Closing an energy window from both sides: 7 electrons in 7 orbitals of VNH₂⁺ with its V–N bond stretched to 2.60 Å

VNH₂⁺, with its V–N bond stretched from 1.83 to 2.60 Å. It lies in the yz plane. We keep 7 electrons in 7 localized ROHF/def2-SVP orbitals of the quartet, and freeze the other 24. Filled in the mean field: 1 = σ(V–N), 2 = px(N). Half filled: 3 = dyz(V), 4 = dxy(V), 5 = d(V). Empty: 6 = σ*(V–N), 7 = d′(V).

H = Σ h_pq E_pq + ½ Σ (pq|rs)(E_pq E_rs − δ_qr E_ps), where E_pq = a_p†a_q + b_p†b_q, and a and b annihilate up and down electrons. Our bounds are for this finite model, defined by these rounded integrals, with h_pq = h_qp, (pq|rs) = (qp|rs) = (rs|pq) and all others zero. Repulsion integrals under 2 were replaced by their mean field. All energies are in millihartree.
h11 = −3068, h22 = −2631, h33 = −3088, h44 = −3064, h55 = −3068, h66 = −2176, h77 = −2890, h15 = −60, h16 = 240, h17 = −97, h56 = −80, h57 = 11, h67 = −304
(11|11) = 600, (11|22) = 513, (11|33) = 270, (11|44) = 260, (11|55) = 268, (11|66) = 302, (11|77) = 257, (22|22) = 595, (22|33) = 208, (22|44) = 203, (22|55) = 208, (22|66) = 262, (22|77) = 200, (33|33) = 759, (33|44) = 697, (33|55) = 689, (33|66) = 330, (33|77) = 650, (44|44) = 753, (44|55) = 698, (44|66) = 327, (44|77) = 640, (55|55) = 747, (55|66) = 328, (55|77) = 617, (66|66) = 263, (66|77) = 314, (77|77) = 623
(12|12) = 67, (13|13) = 2, (15|15) = 5, (16|16) = 71, (17|17) = 3, (26|26) = 9, (34|34) = 30, (35|35) = 31, (36|36) = 6, (37|37) = 17, (45|45) = 27, (46|46) = 6, (47|47) = 21, (56|56) = 10, (57|57) = 27, (67|67) = 28
(11|15) = −13, (11|16) = −137, (11|17) = 10, (11|56) = 16, (11|57) = 5, (11|67) = 18, (22|15) = −16, (22|16) = −124, (22|17) = 4, (22|56) = 12, (22|57) = 2, (22|67) = 10, (33|15) = 34, (33|16) = 45, (33|17) = 28, (33|56) = 24, (33|57) = 2, (33|67) = 105, (44|15) = 31, (44|16) = 45, (44|17) = 25, (44|56) = 13, (44|57) = −23, (44|67) = 100, (55|15) = 35, (55|16) = 44, (55|17) = 26, (55|56) = 20, (55|57) = −9, (55|67) = 98, (66|15) = 4, (66|16) = −20, (66|17) = 8, (66|56) = 8, (66|67) = 28, (77|15) = 28, (77|16) = 41, (77|17) = 23, (77|56) = 16, (77|57) = −8, (77|67) = 92
(12|25) = −5, (12|26) = −16, (12|34) = 2, (13|35) = 3, (13|36) = 3, (14|45) = 2, (14|46) = 2, (15|16) = 11, (15|17) = 2, (15|56) = 4, (15|57) = 2, (15|67) = 7, (16|56) = −4, (16|67) = 7, (17|56) = 2, (17|57) = 2, (17|67) = 8, (35|36) = 2, (35|37) = −6, (36|37) = 2, (45|46) = 2, (45|47) = 8, (46|47) = 4, (56|57) = 8, (56|67) = 5

We want a narrow window on the energy E of the lowest quartet. Is the lower bound or the trial state more at fault? The variational 2-RDM (two-electron reduced density matrix) lower bound, or bootstrap, is a semidefinite program. Its unknowns are the one- and two-body moments (expectation values), and it minimizes ⟨H⟩ under conditions that the true state meets. The moments that it finds, the minimizer, need not be those of any state. They can be taken real, and averaged over spin rotations and the changes of orbitals' signs that leave H unchanged. For an open shell, averaging over rotations makes the program smaller but the bound weaker. We start with the sum rules ⟨N⟩ = 7, ⟨E_pq N⟩ = 7⟨E_pq⟩ and ⟨S²⟩ = 15/4, and with ⟨O†O⟩ ≥ 0 for every O that removes two electrons (the P condition), adds two (Q) or moves one (G). At each step we try further conditions, going on to larger ones, up to a limit, if none gains much. We shortlist them by their results, and from that list keep the cheapest that gains at least two thirds as much as the best. We then try some larger trial states, and take the smallest that would gain more than that condition did. As if full CI were out of reach, we allow at most 333 coefficients.

For orbital 1, say, α1 = a1†a1, β1 = b1†b1, α1′ = 1 − α1, n1 = E11, m1 = 2 − n1, q1 = n1 − 1, S1 is its spin, and z1, s1 and d1 project on zero, single and double occupation. A configuration lists the number of electrons in each orbital. The upper bound comes from a cheap configuration-interaction (CI) trial state, here CI in the configurations 2211100, 0211120, 1211110, 2011120 and 0211210, at −12688.304. Its main configurations, with their weights rounded down, are 2211100 99.0%, 0211120 0.67%, 1211110 0.22%. We start from the minimizer's likeliest configuration, and add others, now and later, in order of their gains in perturbation theory. Numbers are computed in floating point unless they are called proved. Proved bounds are rounded outwards. Unproved energies and gains can be off by 1 in their last digit, as we round them so that they add up. Working uses the printed numbers, an expectation value given without working uses the unrounded moments, and a 0 may be a small number rounded.

Step 1. P, Q and G give −12700.966, which leaves a gap of 12.662. We show a few of the moments, rounded, in units of 10⁻⁴. We mostly pick ones that differ a lot from the trial state's, or that a test below depends on.
moment | meaning | trial state | minimizer
m2 | holes in px(N) | 2 | 4958
n7 | electrons in d′(V) | 0 | 4112
m1n6 | holes in σ(V–N) times electrons in σ*(V–N) | 294 | 462
m2n6 | holes in px(N) times electrons in σ*(V–N) | 4 | 3754
S2·S5 | spin correlation of px(N) and d(V) | 0 | −3213
E61 | an electron from σ(V–N) to σ*(V–N) | 430 | −1305
E76 | an electron from σ*(V–N) to d′(V) | 0 | −100
Against the trial state, the minimizer changes the terms of H that move no electrons by +17.81. Among the others, it saves most on moving an electron from σ(V–N) to σ*(V–N) (−19.41).

Erdahl's T1 condition is ⟨O†O + OO†⟩ ≥ 0 for any sum O of products of three annihilators. The three-body terms cancel. T2 is like T1, but for products of a creator followed by two annihilators. The negative eigenvalues of the whole T1 matrix, over spin orbitals, add up to −7855 in those units, with most weight on products of the orbitals 256 (23%), 226 (18%), 235 (11%) and 246 (7%). Those of T2 add up to −25089, led by 5†26 (9%), 2†25 (4%), 3†25 (4%) and 6†56 (4%).

To find the numbered tests, we scan thousands of simple inequalities at the minimizer, and pick a few that it breaks, favouring short ones with a large estimated gain.

(1) An odd number of electrons in σ(V–N) and σ*(V–N) leaves a net spin. With Y = m1 + 2 m2 − n6 − 1 and T = S1 + S6, Y + 2Tz is odd, so its square is at least 1, and averaging over rotations gives 3Y² + 4T² ≥ 3.
⟨Y²⟩ = ⟨1 − m1 + 3 n6 + 2 z1 + 8 z2 + 2 d6 + 4 m1m2 − 2 m1n6 − 4 m2n6⟩ = 10000 − 280 + 3(2428) + 2(39) + 8(0) + 2(805) + 4(112) − 2(462) − 4(3754) = 3200
⟨T²⟩ = ⟨¾ s1 + ¾ s6 + 2 S1·S6⟩ = ¾(202) + ¾(818) + 2(−59) = 647
⟨3Y² + 4T² − 3⟩ = 3(3200) + 4(647) − 30000 = −17812, which is impossible. The trial state gives 94.

(2) X = m1 + m2 − n6, or 4 less the electrons in σ(V–N), px(N) and σ*(V–N), takes integer values, so X² ≥ X.
⟨X⟩ = ⟨m1 + m2 − n6⟩ = 280 + 4958 − 2428 = 2810
⟨X²⟩ = ⟨m1 + m2 + n6 + 2 z1 + 2 z2 + 2 d6 + 2 m1m2 − 2 m1n6 − 2 m2n6⟩ = 280 + 4958 + 2428 + 2(39) + 2(0) + 2(805) + 2(112) − 2(462) − 2(3754) = 1146
⟨½X(X − 1)⟩ = ½(1146) − ½(2810) = −832, which is impossible. The trial state gives 0.

Braces limit O to some orbitals. Three sets in braces give the orbitals for each of O's three factors. We can ask that a few orbitals have a positive reduced density matrix, with only the electron numbers and spins that the other orbitals can complete. Its higher moments are new unknowns, shared with any other condition on those orbitals.
A condition's cost is its number of Lagrange multipliers: one for an equation or inequality, and r(r + 1)/2 for each spin block with r rows, which makes 3724 for P, Q and G. Its least eigenvalue is that of its matrix at the current minimizer, in the moments' units, with a row for each distinct product of operators. Its gain is the rise in the bound when we add it and solve again. A density matrix has a row for each allowed state. Higher moments are chosen to make the least eigenvalue as large as possible, even where kept conditions share them.
To search for good orbitals for a type of condition, we estimate the gains of many choices, solve with up to three of the most promising, and list the best. Other candidates may just take the orbitals of a numbered test. In all we solve with 11 conditions, and list 6.
condition | cost | least eigenvalue | gain
(1) alone | 1 | – | 7.742
T1 on {2}{2}{6,7} | 3 | −683 | 6.361
density matrix of {1,2,6} | 103 | −48 | 8.887
T2 on {1,5,6,7}†{3}{6,7} | 172 | −274 | 0.291
T2 on {2,5,6} | 423 | −673 | 0.200
T1 on {2,3,5,6,7} | 875 | −816 | 6.774
We keep (1) alone, and the gap falls to 4.920.

We can also lower the upper bound. The trial state has 8 coefficients, one for each spin-adapted configuration, and we try some with more.
trial state | coefficients | fall in energy
the same CI with 1211020 and 1211011 added | 13 | 0.087
CI with a fixed number of electrons in each group of orbitals (2 in {1}, 2 in {2,6}, 1 in {3,7}, 2 in {4,5}) | 16 | −6.118
the same CI with 1211020, 1211011, 0211111 and 1211101 added | 21 | 0.119
multireference CISD (up to two electrons moved from 2211100 or 0211120) | 244 | 0.145
The condition gained more, so the trial state stays.

Step 2.
moment | meaning | trial state | minimizer
m2 | holes in px(N) | 2 | 3212
m1n6 | holes in σ(V–N) times electrons in σ*(V–N) | 294 | 734
m2n6 | holes in px(N) times electrons in σ*(V–N) | 4 | 1784
S2·S5 | spin correlation of px(N) and d(V) | 0 | −1998
E61 | an electron from σ(V–N) to σ*(V–N) | 430 | −570

The negative eigenvalues of T1 add up to −6552, led by 256 (13%), 255 (8%), 245 (7%) and 246 (6%). Those of T2 add up to −13560, led by 5†26 (6%), 6†55 (3%), 5†27 (3%) and 7†55 (3%).

(3) This tests the amplitude for moving an electron from σ*(V–N) to d′(V) with the T1 operators u = a2b2a6 and v = a2b2a7, writing (u,v) for ⟨u†v + vu†⟩.
(u,u) = ⟨α2β2α6 + α2′β2′α6′⟩ = ⟨½ n6 + z2 − ½ m2n6⟩ = ½(2000) + 1 − ½(1784) = 109
(v,v) = ⟨α2β2α7 + α2′β2′α7′⟩ = ⟨½ n7 + z2 − ½ m2n7⟩ = ½(3111) + 1 − ½(1639) = 737
(u,v) = ⟨a7†a6 − a7†a6α2′ − a7†a6β2′⟩ = ⟨½ E76 − ½ E76m2⟩ = ½(−71) − ½(−1243) = 586
For O = 2u − v, (O,O) = 4(109) + 737 − 4(586) = −1171, which is impossible. The trial state gives 317.

(4) X = n6 − m1, the electrons in σ(V–N) and σ*(V–N) less 2, takes integer values, so X² ≥ X.
⟨X⟩ = ⟨n6 − m1⟩ = 2000 − 405 = 1595
⟨X²⟩ = ⟨m1 + n6 + 2 z1 + 2 d6 − 2 m1n6⟩ = 405 + 2000 + 2(62) + 2(155) − 2(734) = 1371
⟨½X(X − 1)⟩ = ½(1371) − ½(1595) = −112, which is impossible. The trial state gives 1.9.

Doublet or quartet limits O to that spin.
We solve with 14 conditions, and list 8.
condition | cost | least eigenvalue | gain
(4) alone | 1 | – | 0.532
T1 on {2}{2}{6,7} | 3 | −242 | 0.785
(4) for every choice of orbitals | 21 | – | 0.691
T2 on {5,6,7}†{5}{5,7} | 51 | −350 | 0.311
density matrix of {4,5,7} | 103 | −20 | 1.153
density matrix of {1,2,6} | 103 | −4.1 | 1.145
quartet T2 on {1,5,6,7} | 300 | −6.2 | 0.002
T1 on {2,4,5}{2,4,5}{1,5,6,7} | 616 | −743 | 1.493
We keep the density matrix of {4,5,7}, and the gap falls to 3.767.

trial state | coefficients | fall in energy
the same CI with 1211020, 1211011, 0211111 and 1211101 added | 21 | 0.119
CISD (up to two electrons moved from 2211100) | 165 | 0.136
multireference CISD (up to two electrons moved from 2211100 or 0211120) | 244 | 0.145
multireference CISD (up to two electrons moved from 2211100, 0211120 or 1211110) | 308 | 0.145
The condition gained more, so the trial state stays.

Step 3.
moment | meaning | trial state | minimizer
m2 | holes in px(N) | 2 | 2596
s3 | dyz(V) singly occupied | 10000 | 9563
m1n6 | holes in σ(V–N) times electrons in σ*(V–N) | 294 | 731
S2·S5 | spin correlation of px(N) and d(V) | 0 | −1798
E61 | an electron from σ(V–N) to σ*(V–N) | 430 | −348
Against the trial state, the minimizer changes the terms of H that move no electrons by +31.61. Among the others, it saves most on moving an electron from σ(V–N) to σ*(V–N) (−19.45), then an electron from σ*(V–N) to d′(V) (−14.01).

The negative eigenvalues of T1 add up to −5878, led by 256 (13%), 246 (10%), 257 (9%) and 247 (7%). Those of T2 add up to −13380, led by 5†26 (6%), 2†25 (5%), 5†27 (4%) and 4†26 (4%).

(5) The spin of d(V) can couple to dyz(V) only while that holds one electron, and S3·S5 is −¾ in a singlet and ¼ in a triplet. So S3·S5 ≤ ¼ s3.
⟨¼ s3 − S3·S5⟩ = ¼(9563) − 2430 ≈ −39, which is impossible. The trial state gives 0.3.

(6) This tests the amplitude for moving an electron from σ(V–N) to σ*(V–N) with the T1 operators u = a1a6b6 and v = a1b1a6.
(u,u) = ⟨α1α6β6 + α1′α6′β6′⟩ = ⟨½ m1 + d6 − ½ m1n6⟩ = ½(387) + 147 − ½(731) = −25, which is already impossible
(v,v) = ⟨α1β1α6 + α1′β1′α6′⟩ = ⟨½ n6 + z1 − ½ m1n6⟩ = ½(1653) + 67 − ½(731) = 528
(u,v) = ⟨b6†b1α1′ − b6†b1α6⟩ = ⟨−½ E61n6 + ½ E61m1⟩ = −½(−280) + ½(−5) = 137.5
For O = 4u − v, (O,O) = 16(−25) + 528 − 8(137.5) = −972, which is impossible. The trial state gives 16.

We solve with 15 conditions, and list 8.
condition | cost | least eigenvalue | gain
(5) alone | 1 | – | 0.090
(6) with any coefficients | 3 | −58 | 0.338
density matrix of {3,5} | 15 | −20 | 0.093
T1 on {2}{2,4,5}{1,5,6,7} | 218 | −691 | 0.906
quartet T2 on {2,4,5,6} | 300 | −115 | 0.010
T2 on {1,3,5} | 423 | −82 | 0.065
T1 on {2,4,5}{2,4,5}{1,5,6,7} | 616 | −691 | 0.965
T1 on {1,2,5,6,7} | 875 | −725 | 1.324
We keep T1 on {2}{2,4,5}{1,5,6,7}, and the gap falls to 2.861.

trial state | coefficients | fall in energy
the same CI with 1211020 and 1211011 added | 13 | 0.087
the same CI with 1211020, 1211011, 0211111, 1211101, 1211002, 2211001, 2211010 and 1211200 added | 25 | 0.132
CISD (up to two electrons moved from 2211100) | 165 | 0.136
multireference CISD (up to two electrons moved from 2211100, 0211120 or 1211110) | 308 | 0.145
The condition gained more, so the trial state stays.

Step 4.
moment | meaning | trial state | minimizer
m2 | holes in px(N) | 2 | 1427
S1·S4 | spin correlation of σ(V–N) and dxy(V) | −8 | −178
S1·S5 | spin correlation of σ(V–N) and d(V) | −11 | −177
S2·S3 | spin correlation of px(N) and dyz(V) | 0 | −1036
E61 | an electron from σ(V–N) to σ*(V–N) | 430 | 91

The negative eigenvalues of T1 add up to −2191, led by 236 (18%), 237 (18%), 234 (7%) and 235 (5%). Those of T2 add up to −6052, led by 3†26 (7%), 3†35 (5%), 3†34 (5%) and 1†15 (5%).

(7) The spin of σ(V–N) can't pair fully with dxy(V) and d(V) at once. They have spin j ≤ 1, and its product with a spin ½ is at least −(j + 1)/2. So S1·(S4 + S5) ≥ −s1.
⟨s1 + S1·S4 + S1·S5⟩ = 176 + (−178) + (−177) = −179, which is impossible. The trial state gives 4.3.

We solve with 21 conditions, and list 9.
condition | cost | least eigenvalue | gain
density matrix of {1,4,5} | 103 | −5.7 | 0.066
T1 on {5,6,7}{1,3,5,6}{1,3,6,7} | 796 | −80 | 0.518
T1 on {1,2,5,6,7} | 875 | −69 | 0.477
T1 on {1,3,5,6,7} | 875 | −81 | 0.554
quartet T2 on {1,3,4,5,6} | 1275 | −50 | 0.094
density matrices of {1,2,6,7} and {1,3,5,6} | 1626 | −2.8 | 2.320
T2 on {1,3,4,6}†{1,5,6}{1,6,7} | 1896 | −72 | 0.128
T1 on {1,3,4,5,6,7} | 2695 | −82 | 0.706
quartet T2 on {1,3,4,5,6,7} | 4095 | −66 | 0.225
We keep the density matrices of {1,2,6,7} and {1,3,5,6}, and the gap falls to 0.541.

trial state | coefficients | fall in energy
the same CI with 1211020 and 1211011 added | 13 | 0.087
the same CI with 1211020, 1211011, 0211111 and 1211101 added | 21 | 0.119
multireference CISD (up to two electrons moved from 2211100 or 0211120) | 244 | 0.145
multireference CISD (up to two electrons moved from 2211100, 0211120 or 1211110) | 308 | 0.145
The condition gained more, so the trial state stays.

Step 5.
moment | meaning | trial state | minimizer
S1·S4 | spin correlation of σ(V–N) and dxy(V) | −8 | −119
S2·S3 | spin correlation of px(N) and dyz(V) | 0 | −63
S4·S6 | spin correlation of dxy(V) and σ*(V–N) | 6 | 52
E61 | an electron from σ(V–N) to σ*(V–N) | 430 | 437
E61² | a pair from σ(V–N) to σ*(V–N) | −1632 | −1685
Against the trial state, the minimizer changes the terms of H that move no electrons by +1.91. Among the others, it saves most on moving an electron from σ(V–N) to σ*(V–N) (−0.86), then a pair from σ(V–N) to σ*(V–N) (−0.38), then an electron from σ*(V–N) to d′(V) (−0.34).

The negative eigenvalues of T1 add up to −379, led by 146 (26%), 156 (7%), 167 (4%) and 135 (4%). Those of T2 add up to −1565, led by 1†14 (17%), 4†16 (8%), 6†46 (4%) and 1†15 (4%).

(8) This tests the spins and occupations of σ(V–N), dxy(V) and σ*(V–N) with the T1 operators u = a1a4b6, v = a1b4a6 and w = b1a4a6.
(u,u) = ⟨α1α4β6 + α1′α4′β6′⟩ = ⟨¼ m1 + ¼ n6 − ¼ m1q4 − ¼ m1n6 + ¼ q4n6 + ⅓ S1·S4 − ⅓ S1·S6 − ⅓ S4·S6⟩ = −27, which is already impossible
(v,v) = ⟨α1β4α6 + α1′β4′α6′⟩ = ⟨¼ m1 + ¼ n6 − ¼ m1q4 − ¼ m1n6 + ¼ q4n6 − ⅓ S1·S4 + ⅓ S1·S6 − ⅓ S4·S6⟩ = 48
(w,w) = ⟨β1α4α6 + β1′α4′α6′⟩ = ⟨¼ m1 + ¼ n6 − ¼ m1q4 − ¼ m1n6 + ¼ q4n6 − ⅓ S1·S4 − ⅓ S1·S6 + ⅓ S4·S6⟩ = 88
(u,v) = ⟨−a4†b6†b4a6⟩ = ⟨⅔ S4·S6⟩ = 35
(u,w) = ⟨−a1†b6†b1a6⟩ = ⟨⅔ S1·S6⟩ = −5
(v,w) = ⟨−a1†b4†b1a4⟩ = ⟨⅔ S1·S4⟩ = −79
For O = 3u − 2v − w, (O,O) = 9(−27) + 4(48) + 88 − 12(35) − 6(−5) + 4(−79) = −669, which is impossible. The trial state gives 21.2.

We solve with 10 conditions, and list 5.
condition | cost | least eigenvalue | gain
(8) with any coefficients | 6 | −48 | 0.040
density matrix of {1,4,5,6} | 813 | −1.4 | 0.127
T1 on {1,3,4,5,6,7} | 2695 | −50 | 0.155
quartet T2 on {1,2,4,5,6,7} | 4095 | −64 | 0.020
T2 on {1,4,5,6,7}†{1,4,5}{4,5,6,7} | 6085 | −64 | 0.153
We keep the density matrix of {1,4,5,6}, and the gap falls to 0.414.

trial state | coefficients | fall in energy
the same CI with 1211020, 1211011, 0211111 and 1211101 added | 21 | 0.119
CISD (up to two electrons moved from 2211100) | 165 | 0.136
CI with at most three singly occupied orbitals | 210 | −0.643
multireference CISD (up to two electrons moved from 2211100, 0211120 or 1211110) | 308 | 0.145
We move to CISD (up to two electrons moved from 2211100), at −12688.440, and the gap falls to 0.278.

We stop here, as the gap is under 0.3.

T2′ extends T2 by letting each of its two squares add its own single annihilators, on any of the same orbitals, to O.
These five additions cost 2761. Leaving out each addition in turn would lose 0.000, 0.046, 0.014, 1.405 and 0.127. So (1) could now be dropped. For comparison, with the last trial state, P, Q and G would leave 4.561 with all of T1 at a cost of 6958, or 7.710 with all of T2′ at a cost of 74781.

For the member of the multiplet with Sz = S, which S₊ annihilates, instead of the average over rotations, P, Q and G alone would cost 10675 and leave an energy gap of 5.322.

For the conditions that we kept, the Lagrange multipliers write H as a constant plus terms with nonnegative expectation values (a sum-of-squares certificate, too long to print). Rounding them and the trial state, checking in exact arithmetic and rounding the result outwards proves −12688.718 ≤ E ≤ −12688.440.
Evaluating the certificate in the trial state shows where the remaining gap is, rounded so as to add up: 0.020 in P, 0.012 in Q, 0.155 in G, 0.007 in the density matrix of {4,5,7}, 0.006 in T1 on {2}{2,4,5}{1,5,6,7}, 0.049 in the density matrices of {1,2,6,7} and {1,3,5,6} and 0.029 in the density matrix of {1,4,5,6}. The other condition has under 0.001. Full CI, which is affordable here, gives −12688.449, so 0.009 of the gap is the trial state's own error.